Raising a lower bound with cutting planes, one fixed square at a time: 5 electrons in 4 orbitals of Cl···F···SCH₃ with F 1.82 Å from Cl and 2.31 Å from S

The reacting complex Cl···F···SCH₃, with F 1.82 Å from Cl and 2.31 Å from S, in a straight line. Its heavy atoms lie in the xy plane. We keep 5 electrons in 4 atom-centred combinations of ROHF/cc-pVDZ orbitals of the doublet, and freeze the other 46. They are 1 = p(F→Cl), 2 = p(Cl→F), 3 = pz(F), 4 = p(S).

Let a_p and b_p remove an up and a down electron from orbital p, and E_pq = a_p†a_q + b_p†b_q. Then H = Σ h_pq E_pq + ½ Σ (pq|rs) (E_pq E_rs − δ_qr E_ps) is defined by these rounded integrals, with h_pq = h_qp and (pq|rs) = (qp|rs) = (rs|pq). Any others are set to zero. That can drop small repulsion integrals, apart from their mean field, which we add to h. With that and the rounding, this H is only a model of the active space. Energies are in millihartree.
h11 = −3259, h22 = −1755, h33 = −3094, h44 = −1276, h12 = −192, h14 = −45, h24 = −17
(11|11) = 981, (11|22) = 376, (11|33) = 839, (11|44) = 240, (22|22) = 575, (22|33) = 327, (22|44) = 140, (33|33) = 910, (33|44) = 242, (44|44) = 478
(12|12) = 12, (13|13) = 53, (14|14) = 3, (23|23) = 2, (34|34) = 2
(11|12) = −8, (11|14) = −15, (11|24) = 6, (22|12) = 19, (22|24) = 2, (33|12) = −13, (33|14) = −13, (33|24) = 5, (44|12) = −3, (44|24) = 4

E₀ is the lowest energy of this finite-basis H for 5 electrons with total spin 1/2. ⟨H⟩ is linear in the moments γ_pq = ⟨E_pq⟩ and Γ(pq|rs) = ⟨E_pq E_rs⟩ − δ_qr γ_ps, the spin-free one- and two-electron reduced density matrices (RDMs). As H is real, we can take the state to be real, with γ_pq = γ_qp and Γ(pq|rs) = Γ(rs|pq) = Γ(qp|sr). Minimizing ⟨H⟩ over all values of the moments that meet a chosen set of necessary conditions is a semidefinite program, and gives a lower bound (the variational 2-RDM method, or bootstrap).

Our operators are the excitations E_pq, the triplet excitations M_pq = √6 b_p†a_q, the singlet pairs S_pq = b_q a_p + b_p a_q, the triplet pairs T_pq = √6 a_q a_p, the hole pairs S† and T†, and c_p = √2 a_p and c†. The square roots only clear fractions. Averaging a state over all directions of its spin leaves γ and Γ unchanged, so we always do so, for trial states too. Then γ and Γ determine the averages of our operators' products, through ⟨a_p†a_q⟩ = γ_pq/2, ⟨a_p†b_r†b_s a_q⟩ = [2Γ(pq|rs) + Γ(ps|rq)]/6 and ⟨a_p†a_r†a_s a_q⟩ = [Γ(pq|rs) − Γ(ps|rq)]/6, and the same with a and b exchanged.

The N-representability conditions that we impose are:
- Sum rules, two for the number of electrons and one for the total spin: Σ γ_pp = 5, Σ_r Γ(pq|rr) = 4γ_pq and Σ Γ(pq|qp) = −4.
- The square O†O has ⟨O†O⟩ ≥ 0 for every real combination O of the operators in a chosen basis, so that their moment matrix ⟨A†B⟩ is positive semidefinite. It has a block for each type of operator, and the constant 1 counts as type E. Complete blocks give the P (S, T), Q (S†, T†) and G (E, M) conditions.

For a cubic operator O, the three-body terms cancel in the anticommutator {O†, O} = O†O + OO†, which we take as its square. So ⟨{O†, O}⟩ ≥ 0 is one more condition on the same moments (Erdahl). Cubic operators in the basis get blocks of their own, with entries ⟨{A†, B}⟩. The blocks Ec and Ma hold the products E_pq c_r (spin 1/2) and M_pq a_r (spin 3/2), and if complete they give the T2 condition. Sc and Ta hold S_pq c_r (spin 1/2) and T_pq a_r (spin 3/2), and give T1. Not all are independent, as S_pq c_r + S_qr c_p + S_rp c_q = 0.

This H is small enough to diagonalize, so we do that first. To make a trial state, we take the main kets of the exact lowest state, and optimize and round their amplitudes. This trial state, which we don't normalize, gives an upper bound. In its kets, pq creates the singlet pair a_p†b_q† + a_q†b_p†, pp creates a_p†b_p†, and a lone p creates a_p†.
ψ = 100|11 33 4⟩ + 99|12 33 4⟩ + 45|22 33 4⟩ − 33|11 33 2⟩ + 18|22 33 1⟩ − 13|33 44 1⟩ − 11|14 33 2⟩ − 10|33 44 2⟩ − 3|11 22 4⟩
Its energy is U ≈ −8366.207, and its correlation energy, counted from the determinant of its most occupied natural orbitals, is 38. The orbitals hold 1.25, 0.78, 2.00 and 0.97 electrons. By the gap we mean U minus the lower bound, and by a gain or loss a rise or fall of the lower bound. We also use E₀ to judge our progress and decide when to stop.

We start with every linear and quadratic operator in the basis. The bound is then −8366.969.

Instead of enlarging the basis, we now add cutting planes: single conditions ⟨{O†, O}⟩ ≥ 0, in which O has up to 5 terms with fixed coefficients. The most violated cut on a few operators is the lowest eigenvector of their moment matrix at the minimizer. We also try 1 − θ times that matrix plus θ times the trial state's, which favours an O that nearly annihilates ψ. The eigenvectors are scaled and rounded to integers.

If the square averages to −v at the minimizer and to s in ψ, then moving the minimizer a fraction v/(v + s) of the way to ψ satisfies the cut. So its gain has the ceiling gap × v/(v + s). At each step we search the cubic operators for small sets that give a violated cut, and shortlist up to ten by cheap estimates that use ψ. We make their cuts for θ = 0, 0.5, 0.8 and 0.95, and discard any that the minimizer satisfies. We try the rest by solving again, and keep the best. Those that we show or work through are picked afterwards: the winner, and a random sample that favours cuts from the same set. Choices are made before rounding, and ties or very near ties are broken arbitrarily. Gains, losses and computed bounds follow from the rounded gaps, so a very small gain or loss shows as zero. Moments, matrix entries, weights and other diagnostics are each rounded from unrounded values, so they can disagree in the last digits, or show as zero when small. Numbers are computed in floating point unless they are called proved. Proved bounds are rounded outwards, and the windows between them come from the printed numbers, as do percentages. By the minimizer we mean the optimal moments, taken near their analytic centre if they aren't unique.

The dual solution is a certificate: it writes ⟨H⟩ as the bound plus nonnegative terms, such as weighted squares. A term's slack is its value in ψ, so the slacks add up to the gap and show where the bound, or ψ, falls short. In a tight certificate, an operator's square can therefore have a large weight only if the operator nearly annihilates ψ. A certificate's split into squares isn't unique, so squares that we quote in different places can come from different splits.

Step 1. The gap is 0.762. We try 16 cuts, and show 7.
Terms with most slack, taking at most one from each block: the square of M12 + 0.69 M22 − 0.52 M21 − 0.23 M11 + … with weight 66 has 0.30; the square of S22 − 0.42 S44 − 0.33 S12 + 0.29 S14 + … with weight 39 has 0.23; the square of S11† + 0.81 S12† + 0.46 S33† + 0.42 S22† + … with weight 35 has 0.10.
The minimizer has Γ(12|41) = 0.274 (0.242 in ψ; coefficient 0 in ⟨H⟩) and Γ(24|44) = 0.039 (0.045 in ψ; coefficient 8 in ⟨H⟩, counting every term with this moment). For A = S44c1, B = S14c2 and C = S24c1,
⟨{A†, A}⟩ = 8 − 4γ11 − 8γ44 + 4Γ(11|44) + 4Γ(44|44) = 0.069
⟨{A†, B}⟩ = 2γ24 + 2Γ(12|41) − 2Γ(24|44) = 0.274, ⟨{B†, B}⟩ = 4 − 2γ11 − 2γ22 − 2γ44 + Γ(11|22) + 2Γ(11|44) + 2Γ(14|41) + Γ(22|44) = 0.894
⟨{A†, C}⟩ = −4γ24 + 2Γ(11|24) + 4Γ(24|44) = 0.1292, ⟨{B†, C}⟩ = −2 + γ11 + γ22 + γ44 − Γ(11|44) + Γ(12|21) − Γ(14|41) − Γ(22|44) − Γ(24|42) = 0.575, ⟨{C†, C}⟩ = 4 − 2γ11 − 2γ22 − 2γ44 + Γ(11|22) + Γ(11|44) + 2Γ(22|44) + 2Γ(24|42) = 0.384
In ψ, these entries are 0.055; 0.210, 0.82; 0.153, 0.596, 0.434.
θ | O | ⟨{O†, O}⟩ | in ψ | ceiling | gain
0 | 3A − 2B + 2C | −0.60 | 0.059 | 0.69 | 0.333
0.5 | 9A − 6B + 5C | −5.1 | 0.16 | 0.74 | 0.365
0.95 | 12A − 9B + 8C | −10 | 0.3 | 0.74 | 0.374
0.5 | 20 M21a2 + 12 M41a2 + 7 M21a4 + 2 M41a4 + M42a4 | −13 | 5.8 | 0.53 | 0.204
0 | 7 S22c1 + 2 S14c2 | −0.94 | 0.20 | 0.63 | 0.312
0 | 3 S14c2 + 3 S22c1 − 3 S44c1 − 2 S24c1 | −1.6 | 0.03 | 0.75 | 0.520
0 | 6 S22c1 − 5 S44c1 + 3 S14c2 | −2.4 | 0.11 | 0.73 | 0.457
We keep the square of 3 S14c2 + 3 S22c1 − 3 S44c1 − 2 S24c1. To see why S24c1 and S14c2 go together, note that S24c1|12 33 4⟩ = S14c2|12 33 4⟩ and S24c1|14 33 2⟩ = S14c2|12 33 4⟩. In ψ, |12 33 4⟩ and |14 33 2⟩ have amplitudes 99 and −11, so they cancel in S24c1 − 0.89 S14c2. Its square averages to 0.023 in ψ, against 0.43 for S24c1 alone.

Step 2. The gap is 0.242. We try 13 cuts, and show 6.
Terms with most slack: the square of M12 − 0.62 M21 + 0.52 M22 − 0.5 M11 + … with weight 58 has 0.10; the square of S33† + 0.57 S11† − 0.38 S22† − 0.16 S12† + … with weight 94 has 0.033.
The minimizer has Γ(12|42) = −0.0360 (−0.0340 in ψ; coefficient 0 in ⟨H⟩) and Γ(22|22) = 0.1309 (0.1320 in ψ). For A = S22c1, B = S11c4 and C = S22c4,
⟨{A†, A}⟩ = 8 − 4γ11 − 8γ22 + 4Γ(11|22) + 4Γ(22|22) = 0.0536
⟨{A†, B}⟩ = −4Γ(12|42) = 0.144, ⟨{B†, B}⟩ = 8 − 8γ11 − 4γ44 + 4Γ(11|11) + 4Γ(11|44) = 1.352
⟨{A†, C}⟩ = −4γ14 + 4Γ(14|22) = −0.0562, ⟨{B†, C}⟩ = 4Γ(12|12) = 1.004, ⟨{C†, C}⟩ = 8 − 8γ22 − 4γ44 + 4Γ(22|22) + 4Γ(22|44) = 1.345
In ψ, these entries are 0.0572; 0.136, 1.347; −0.055, 1.007, 1.347.
θ | O | ⟨{O†, O}⟩ | in ψ | ceiling | gain
0 | 19A − 6B + 5C | −2.1 | 0.94 | 0.167 | 0.015
0.5 | 22A − 7B + 6C | −2.9 | 1.2 | 0.171 | 0.016
0.8 | 23A − 7B + 6C | −3.2 | 1.2 | 0.176 | 0.017
0 | 19 M11a2 − 9 M22a4 − 7 M11a4 − 3 M42a4 | −1.9 | 0.64 | 0.181 | 0.045
0 | 18 S44c3 + 9 S11c3 − 8 S12c3 − 7 S14c3 | −1.3 | 0.21 | 0.208 | 0.017
0.8 | 5 S24c1 + 4 S11c4 − 4 S22c4 | −1.0 | 0.04 | 0.233 | 0.009
We keep the square of 19 M11a2 − 9 M22a4 − 7 M11a4 − 3 M42a4. Note that M11a4|12 33 4⟩ = −M22a4|12 33 4⟩. So this ket of ψ is annihilated by M11a4 + M22a4. Its square averages to 0.16 in ψ, against 1.7 for M11a4 alone.

Step 3. The gap is 0.197. We try 19 cuts, and show 6.
The minimizer has γ24 = −0.098 (−0.092 in ψ; coefficient −34 in ⟨H⟩). For A = S44c2, B = S22c4 and C = S11c2,
⟨{A†, A}⟩ = 8 − 4γ22 − 8γ44 + 4Γ(22|44) + 4Γ(44|44) = 0.14038
⟨{A†, B}⟩ = 4γ24 − 4Γ(22|24) − 4Γ(24|44) = −0.43424, ⟨{B†, B}⟩ = 8 − 8γ22 − 4γ44 + 4Γ(22|22) + 4Γ(22|44) = 1.346
⟨{A†, C}⟩ = 4Γ(14|14) = 0.07574, ⟨{B†, C}⟩ = −4Γ(12|14) = −0.2856, ⟨{C†, C}⟩ = 8 − 8γ11 − 4γ22 + 4Γ(11|11) + 4Γ(11|22) = 0.1433
In ψ, these entries are 0.13308; −0.41972, 1.3469; 0.07387, −0.2781, 0.135.
θ | O | ⟨{O†, O}⟩ | in ψ | ceiling | gain
0 | 11A + 4B + 2C | −0.35 | 0.058 | 0.169 | 0.015
0.5 | 17A + 6B + 3C | −0.83 | 0.064 | 0.183 | 0.016
0.95 | 23A + 8B + 4C | −1.4 | 0.10 | 0.184 | 0.015
0.8 | 34 S44c2 + 30 S11c2 + 29 S22c1 + 18 S22c4 + S33c1 | −13 | 0.7 | 0.187 | 0.052
0.5 | 31 S22c3 − 30 S44c3 − 15 S11c3 + 11 S24c3 + 9 S14c3 | −2.5 | 0.06 | 0.192 | 0.016
0.5 | 7 S44c2 + 2 S22c4 + 2 S44c1 | −0.13 | 0.011 | 0.182 | 0.016
We keep the square of 34 S44c2 + 30 S11c2 + 29 S22c1 + 18 S22c4 + S33c1. Note that S44c2|33 44 2⟩ = S22c4|22 33 4⟩. These kets have amplitudes −10 and 45 in ψ, so they cancel in S44c2 + 0.22 S22c4. Its square averages to 0.014 in ψ, against 0.13 for S44c2 alone.

Step 4. The gap is 0.145. We try 13 cuts, and show 8.
Slack in each block or other part of the certificate, leaving out any that rounds to zero: E 0.008, M 0.061, S 0.009, S† 0.017, cuts 0.050.
Terms with most slack: the square of M12 − 0.59 M21 − 0.56 M11 + 0.44 M22 + … with weight 42 has 0.058; the square of M11a2 − 0.47 M22a4 − 0.37 M11a4 − 0.16 M42a4 with weight 15 has 0.026; the square of S14c2 + S22c1 − S44c1 − 0.67 S24c1 with weight 5.8 has 0.018.
The minimizer has Γ(24|33) = −0.192 (−0.184 in ψ; coefficient 10 in ⟨H⟩). For A = S22c3, B = S12c3, C = S24c3 and D = S44c3,
⟨{A†, A}⟩ = 8 − 8γ22 − 4γ33 + 4Γ(22|22) + 4Γ(22|33) = 0.52813
⟨{A†, B}⟩ = −4γ12 + 4Γ(12|22) + 2Γ(12|33) = 1.12062, ⟨{B†, B}⟩ = 4 − 2γ11 − 2γ22 − 2γ33 + 2Γ(11|22) + Γ(11|33) + 2Γ(12|21) + Γ(22|33) = 2.5196
⟨{A†, C}⟩ = −4γ24 + 4Γ(22|24) + 2Γ(24|33) = −0.12958, ⟨{B†, C}⟩ = −2γ14 + 2Γ(12|24) + 2Γ(14|22) + Γ(14|33) = −0.0043, ⟨{C†, C}⟩ = 4 − 2γ22 − 2γ33 − 2γ44 + Γ(22|33) + 2Γ(22|44) + 2Γ(24|42) + Γ(33|44) = 0.5413
⟨{A†, D}⟩ = 4Γ(24|24) = −0.05130, ⟨{B†, D}⟩ = 4Γ(14|24) = −0.02705, ⟨{C†, D}⟩ = −4γ24 + 2Γ(24|33) + 4Γ(24|44) = 0.17057, ⟨{D†, D}⟩ = 8 − 4γ33 − 8γ44 + 4Γ(33|44) + 4Γ(44|44) = 0.0559
In ψ, these entries are 0.525827; 1.119145, 2.5236; −0.126924, −0.00022, 0.5523; −0.05238, −0.02787, 0.1784, 0.0602.
θ | O | ⟨{O†, O}⟩ | in ψ | ceiling | gain
0 | 20A − 9B + 7C − 7D | −0.32 | 0.023 | 0.135 | 0.011
0.5 | 20A − 9B − 8D + 7C | −0.31 | 0.022 | 0.135 | 0.010
0.95 | 40A − 18B − 17D + 15C | −1.3 | 0.07 | 0.138 | 0.012
0 | 2 E34c3 + E33c4 | −0.0016 | 0 | 0.145 | 0.001
0 | 27 S44c3 + 18 S22c3 − 8 S11c3 | −0.36 | 0.19 | 0.095 | 0.002
0.8 | 4 S14c2 − 3 S24c1 + 2 S11c4 − 2 S22c4 | −0.10 | 0.027 | 0.114 | 0.000
0.5 | 19 S44c1 + 16 S44c2 + 4 S11c4 | −0.50 | 0.026 | 0.138 | 0.003
0.8 | 40 S22c3 − 18 S12c3 + 9 S24c3 | −0.39 | 0.82 | 0.047 | 0.001
We keep the square of 40 S22c3 − 18 S12c3 − 17 S44c3 + 15 S24c3. Note that S22c3|22 33 4⟩ = S12c3|12 33 4⟩. These kets have amplitudes 45 and 99 in ψ, so they cancel in S22c3 − 0.45 S12c3. Its square averages to 0.030 in ψ, against 0.53 for S22c3 alone.

Step 5. The gap is 0.133. We try 14 cuts, and show 8.
The minimizer has Γ(44|44) = 0.0140 (0.0151 in ψ). For A = S44c1, B = S44c2 and C = S11c4,
⟨{A†, A}⟩ = 8 − 4γ11 − 8γ44 + 4Γ(11|44) + 4Γ(44|44) = 0.05397
⟨{A†, B}⟩ = −4γ12 + 4Γ(12|44) = −0.05495, ⟨{B†, B}⟩ = 8 − 4γ22 − 8γ44 + 4Γ(22|44) + 4Γ(44|44) = 0.1364
⟨{A†, C}⟩ = 4γ14 − 4Γ(11|14) − 4Γ(14|44) = −0.0479, ⟨{B†, C}⟩ = −4Γ(12|14) = −0.2791, ⟨{C†, C}⟩ = 8 − 8γ11 − 4γ44 + 4Γ(11|11) + 4Γ(11|44) = 1.350
In ψ, these entries are 0.05518; −0.0519335, 0.13308; −0.054844, −0.278135, 1.3469.
θ | O | ⟨{O†, O}⟩ | in ψ | ceiling | gain
0 | 5A + 4B + C | −0.028 | 0.0048 | 0.114 | 0.001
0.5 | 19A + 16B + 4C | −0.41 | 0.026 | 0.125 | 0.001
0.8 | 40A + 33B + 8C | −1.8 | 0.35 | 0.111 | 0.001
0.95 | 40A + 33B + 9C | −1.1 | 0.51 | 0.091 | 0.000
0 | 2 E34c3 + E33c4 | −0.0013 | 0 | 0.133 | 0.001
0 | 28 M21a2 + 10 M11a2 − 8 M12a4 − 4 M11a4 − 3 M41a4 | −1.2 | 0.56 | 0.091 | 0.004
0.5 | 14 S44c3 − 3 S11c3 + 3 S12c3 − 3 S24c3 | −0.11 | 0.001 | 0.132 | 0.001
0.5 | 11 S44c2 + 8 S24c1 + 7 S44c1 − 4 S14c2 + 3 S11c4 | −0.48 | 0.086 | 0.113 | 0.001
We keep the square of 28 M21a2 + 10 M11a2 − 8 M12a4 − 4 M11a4 − 3 M41a4.

Step 6. The gap is 0.129. We try 11 cuts, and show 6.
For A = E34c3 and B = E33c4,
⟨{A†, A}⟩ = 2γ33 − Γ(33|33) + Γ(33|44) + 2Γ(34|43) = 1.99868
⟨{A†, B}⟩ = −γ33 − Γ(33|33) = −3.99800, ⟨{B†, B}⟩ = 2γ33 + 2Γ(33|33) = 7.9960
In ψ, these entries are 1.999496; −3.998993, 7.99799.
θ | O | ⟨{O†, O}⟩ | in ψ | ceiling | gain
0 | 2A + B | −0.0013 | 0 | 0.129 | 0.001
0.8 | 40 M11a2 − 20 M22a4 − 16 M11a4 − 6 M42a4 − M21a4 | −1.4 | 1.1 | 0.072 | 0.008
0.5 | 39 M11a2 − 19 M22a4 − 15 M11a4 − 6 M42a4 | −0.074 | 2.5 | 0.004 | 0.000
0.95 | 4 S14c2 − 3 S24c1 + 2 S11c4 − 2 S22c4 | −0.095 | 0.027 | 0.100 | 0.001
0.5 | 40 S44c3 − 7 S24c3 − 4 S14c3 + S12c3 | −0.53 | 0.45 | 0.070 | 0.002
0.5 | 11 S44c3 − 2 S24c3 − S14c3 | −0.021 | 0.071 | 0.029 | 0.001
We keep the square of 40 M11a2 − 20 M22a4 − 16 M11a4 − 6 M42a4 − M21a4.

Step 7. The gap is 0.121. We try 9 cuts, and show 4.
For A = E34c3 and B = E33c4,
⟨{A†, A}⟩ = 2γ33 − Γ(33|33) + Γ(33|44) + 2Γ(34|43) = 1.99870
⟨{A†, B}⟩ = −γ33 − Γ(33|33) = −3.99836, ⟨{B†, B}⟩ = 2γ33 + 2Γ(33|33) = 7.9967
In ψ, these entries are 1.999496; −3.998993, 7.99799.
θ | O | ⟨{O†, O}⟩ | in ψ | ceiling | gain
0 | 2A + B | −0.0019 | 0 | 0.121 | 0.003
0 | 14 M12a4 + 14 M21a4 − 14 M41a2 − 7 M22a4 − 3 M42a4 | −1.1 | 0.17 | 0.105 | 0.004
0.95 | 10 S11c4 − 10 S22c4 + 9 S14c2 | −1.6 | 0.25 | 0.105 | 0.003
0.8 | 40 S44c1 − 11 S14c2 − S11c4 | −0.058 | 0.30 | 0.020 | 0.000
We keep the square of 14 M12a4 + 14 M21a4 − 14 M41a2 − 7 M22a4 − 3 M42a4.

Step 8. The gap is 0.117. We try 12 cuts, and show 6.
The minimizer has Γ(44|44) = 0.0141 (0.0151 in ψ). For A = S44c1, B = S14c2 and C = S44c2,
⟨{A†, A}⟩ = 8 − 4γ11 − 8γ44 + 4Γ(11|44) + 4Γ(44|44) = 0.053404
⟨{A†, B}⟩ = 2γ24 + 2Γ(12|41) − 2Γ(24|44) = 0.21004, ⟨{B†, B}⟩ = 4 − 2γ11 − 2γ22 − 2γ44 + Γ(11|22) + 2Γ(11|44) + 2Γ(14|41) + Γ(22|44) = 0.8499
⟨{A†, C}⟩ = −4γ12 + 4Γ(12|44) = −0.05511, ⟨{B†, C}⟩ = −4γ14 + 2Γ(14|22) + 4Γ(14|44) = −0.1654, ⟨{C†, C}⟩ = 8 − 4γ22 − 8γ44 + 4Γ(22|44) + 4Γ(44|44) = 0.1398
In ψ, these entries are 0.05518; 0.209917, 0.81986; −0.05193, −0.15574, 0.133.
θ | O | ⟨{O†, O}⟩ | in ψ | ceiling | gain
0 | 23A − 5B + 3C | −0.20 | 0.11 | 0.075 | 0.002
0.5 | 26A − 6B + 3C | −0.22 | 0.025 | 0.105 | 0.002
0.95 | 40A − 9B + 5C | −0.60 | 0.13 | 0.096 | 0.002
0.8 | 2 E34c3 + E33c4 | −0.0021 | 0 | 0.117 | 0.002
0.8 | 24 M11a2 − 13 M22a4 − 11 M11a4 − 4 M42a4 + 3 M21a2 | −0.76 | 0.18 | 0.095 | 0.033
0 | 40 S44c1 − 11 S14c2 − 2 S11c4 | −0.27 | 0.54 | 0.039 | 0.000
We keep the square of 24 M11a2 − 13 M22a4 − 11 M11a4 − 4 M42a4 + 3 M21a2.

Step 9. The gap is 0.084. We try 9 cuts, and show 5.
The minimizer has Γ(14|41) = −0.500 (−0.491 in ψ; coefficient 3 in ⟨H⟩). For A = S11c4, B = S22c4 and C = S14c2,
⟨{A†, A}⟩ = 8 − 8γ11 − 4γ44 + 4Γ(11|11) + 4Γ(11|44) = 1.35375
⟨{A†, B}⟩ = 4Γ(12|12) = 1.01033, ⟨{B†, B}⟩ = 8 − 8γ22 − 4γ44 + 4Γ(22|22) + 4Γ(22|44) = 1.3536
⟨{A†, C}⟩ = 2γ12 − 2Γ(11|12) + 2Γ(14|42) = −0.37316, ⟨{B†, C}⟩ = 2γ12 − 2Γ(12|22) − 2Γ(12|44) − 2Γ(14|42) = 0.37316, ⟨{C†, C}⟩ = 4 − 2γ11 − 2γ22 − 2γ44 + Γ(11|22) + 2Γ(11|44) + 2Γ(14|41) + Γ(22|44) = 0.8035
In ψ, these entries are 1.3469; 1.00733, 1.3469; −0.37243, 0.37243, 0.81986.
θ | O | ⟨{O†, O}⟩ | in ψ | ceiling | gain
0 | 11A − 11B + 10C | −0.75 | 0.29 | 0.061 | 0.002
0.5 | 10A − 10B + 9C | −0.59 | 0.25 | 0.059 | 0.001
0.8 | 2 M33a4 + M32a3 | −0.0037 | 0 | 0.084 | 0.001
0 | 34 S22c3 − 32 S12c3 + 18 S11c3 + 13 S24c3 − 10 S14c3 | −0.71 | 0.086 | 0.075 | 0.007
0.95 | 4 S14c2 − 3 S24c1 + 2 S11c4 − 2 S22c4 | −0.14 | 0.027 | 0.070 | 0.002
We keep the square of 34 S22c3 − 32 S12c3 + 18 S11c3 + 13 S24c3 − 10 S14c3. Note that S11c3|11 33 4⟩ = S12c3|12 33 4⟩. These kets have amplitudes 100 and 99 in ψ, so they cancel in S11c3 − S12c3. Its square averages to 0.19 in ψ, against 2.5 for S11c3 alone.

Step 10. The gap is 0.077. We try 9 cuts, and show 5.
Slack by part: E 0.004, M 0.014, S 0.002, S† 0.013, cuts 0.044.
Terms with most slack: the square of S14c2 + S22c1 − S44c1 − 0.67 S24c1 with weight 7.8 has 0.024; the square of S33† − 0.41 S22† − 0.33 S12† + 0.24 S11† + … with weight 87 has 0.012.
The minimizer has Γ(24|33) = −0.1872 (−0.1841 in ψ; coefficient 10 in ⟨H⟩). For A = M33a4 and B = M32a3,
⟨{A†, A}⟩ = 3γ33 − 3Γ(33|33) − Γ(33|44) − 2Γ(34|43) = −0.0007
⟨{A†, B}⟩ = 2Γ(23|34) + Γ(24|33) = −0.0003, ⟨{B†, B}⟩ = 3γ33 − Γ(22|33) − 2Γ(23|32) − 3Γ(33|33) = 0.0001
In ψ, these entries are 0; 0, 0.
θ | O | ⟨{O†, O}⟩ | in ψ | ceiling | gain
0 | 2A + B | −0.0039 | 0 | 0.077 | 0.002
0 | 40 M11a2 − 16 M22a4 − 12 M11a4 − 5 M42a4 − M21a4 | −0.11 | 1.6 | 0.005 | 0.000
0.5 | 11 S11c4 − 11 S22c4 + 10 S14c2 | −0.92 | 0.29 | 0.059 | 0.002
0 | 5 S14c2 + 3 S11c4 − 3 S22c4 − 3 S24c1 | −0.28 | 0.050 | 0.065 | 0.003
0.95 | 19 S14c2 + 11 S12c4 | −0.10 | 0.14 | 0.032 | 0.001
We keep the square of 5 S14c2 + 3 S11c4 − 3 S22c4 − 3 S24c1.

Step 11. The gap is 0.074. We try 13 cuts, and show 8.
The minimizer has Γ(14|41) = −0.506 (−0.491 in ψ; coefficient 3 in ⟨H⟩) and γ14 = 0.200 (0.205 in ψ; coefficient −90 in ⟨H⟩). For A = S44c1, B = S14c2, C = S24c1 and D = S44c2,
⟨{A†, A}⟩ = 8 − 4γ11 − 8γ44 + 4Γ(11|44) + 4Γ(44|44) = 0.05540
⟨{A†, B}⟩ = 2γ24 + 2Γ(12|41) − 2Γ(24|44) = 0.20690, ⟨{B†, B}⟩ = 4 − 2γ11 − 2γ22 − 2γ44 + Γ(11|22) + 2Γ(11|44) + 2Γ(14|41) + Γ(22|44) = 0.7898
⟨{A†, C}⟩ = −4γ24 + 2Γ(11|24) + 4Γ(24|44) = 0.1561, ⟨{B†, C}⟩ = −2 + γ11 + γ22 + γ44 − Γ(11|44) + Γ(12|21) − Γ(14|41) − Γ(22|44) − Γ(24|42) = 0.5990, ⟨{C†, C}⟩ = 4 − 2γ11 − 2γ22 − 2γ44 + Γ(11|22) + Γ(11|44) + 2Γ(22|44) + 2Γ(24|42) = 0.4561
⟨{A†, D}⟩ = −4γ12 + 4Γ(12|44) = −0.05435, ⟨{B†, D}⟩ = −4γ14 + 2Γ(14|22) + 4Γ(14|44) = −0.1547, ⟨{C†, D}⟩ = 2γ14 + 2Γ(12|24) − 2Γ(14|44) = −0.1191, ⟨{D†, D}⟩ = 8 − 4γ22 − 8γ44 + 4Γ(22|44) + 4Γ(44|44) = 0.132
In ψ, these entries are 0.05518; 0.209917, 0.81986; 0.15267, 0.59564, 0.4339; −0.05193, −0.15574, −0.1133, 0.133.
θ | O | ⟨{O†, O}⟩ | in ψ | ceiling | gain
0 | 13A − 6B + 4C + 2D | −0.19 | 0.079 | 0.052 | 0.005
0.5 | 15A − 5B + 2C + 2D | −0.21 | 0.032 | 0.064 | 0.007
0.8 | 35A − 9B + 4D + C | −0.83 | 0.050 | 0.070 | 0.005
0.95 | 35A − 6B + 4D − 3C | −0.53 | 0.015 | 0.072 | 0.004
0 | 40 M11a2 − 16 M22a4 − 12 M11a4 − 5 M42a4 − 2 M21a4 | −0.37 | 1.6 | 0.014 | 0.002
0 | 12 S44c2 + 10 S44c1 − 7 S14c2 + 7 S24c1 + 3 S22c4 | −0.56 | 0.19 | 0.055 | 0.002
0.95 | 29 S44c1 − 7 S14c2 − S22c4 | −0.38 | 0.026 | 0.069 | 0.004
0.95 | 17 S44c1 − 4 S14c2 + 2 S44c2 | −0.18 | 0.009 | 0.070 | 0.005
We keep the square of 15 S44c1 − 5 S14c2 + 2 S24c1 + 2 S44c2.

Steps 12 to 16, showing only what we keep:
step | gap | θ | O | ⟨{O†, O}⟩ | in ψ | ceiling | gain
12 | 0.067 | 0 | 31 S44c3 + 24 S11c3 − 22 S12c3 − 15 S14c3 | −0.87 | 0.063 | 0.062 | 0.001
13 | 0.066 | 0 | 40 M21a2 − 12 M12a4 + 7 M22a4 − 4 M41a4 + 2 M42a4 | −0.77 | 1.2 | 0.026 | 0.001
14 | 0.065 | 0 | 30 M11a2 − 13 M22a4 − 10 M11a4 + 4 M21a2 − 4 M42a4 | −0.50 | 0.57 | 0.030 | 0.001
15 | 0.064 | 0 | 16 S44c2 + 10 S24c1 − 8 S14c2 − 6 S22c1 + 5 S22c4 | −0.59 | 0.22 | 0.047 | 0.001
16 | 0.063 | 0 | 40 S14c2 − 25 S24c1 + 19 S22c1 − 19 S22c4 + 18 S11c4 | −0.74 | 3.2 | 0.012 | 0.001

With 16 cuts, the bound is −8366.269 and the gap is 0.062. We stop here to keep the program small. These are the cuts' weights in the final certificate, and what each is now worth:
step | gain when added | weight now | loss if removed now
1 | 0.520 | 0.55 | 0.035
2 | 0.045 | 0 | 0.000
3 | 0.052 | 0.0035 | 0.022
4 | 0.012 | 0.0034 | 0.002
5 | 0.004 | 0 | 0.000
6 | 0.008 | 0 | 0.000
7 | 0.004 | 0 | 0.000
8 | 0.033 | 0.065 | 0.051
9 | 0.007 | 0.014 | 0.011
10 | 0.003 | 0 | 0.000
11 | 0.007 | 0.067 | 0.007
12 | 0.001 | 0.0041 | 0.003
13 | 0.001 | 0 | 0.000
14 | 0.001 | 0.0076 | 0.003
15 | 0.001 | 0.0023 | 0.001
16 | 0.001 | 0.00064 | 0.001
Putting the cuts' terms into the basis instead (24 more operators), so that the solver can choose the coefficients, leaves a gap of 0.037.

Completing every cubic block would leave a gap of 0.014.

The sum-of-squares certificate for the conditions that we chose, rounded to rational numbers and verified in exact arithmetic, proves E₀ ≥ −8366.270.

With the trial state, we have proved −8366.270 ≤ E₀ ≤ −8366.206, a window of 0.064, or 0.17% of ψ's correlation energy. Our earlier diagonalization gave E₀ ≈ −8366.221, so the lower bound is off by 0.049 and the upper by 0.015.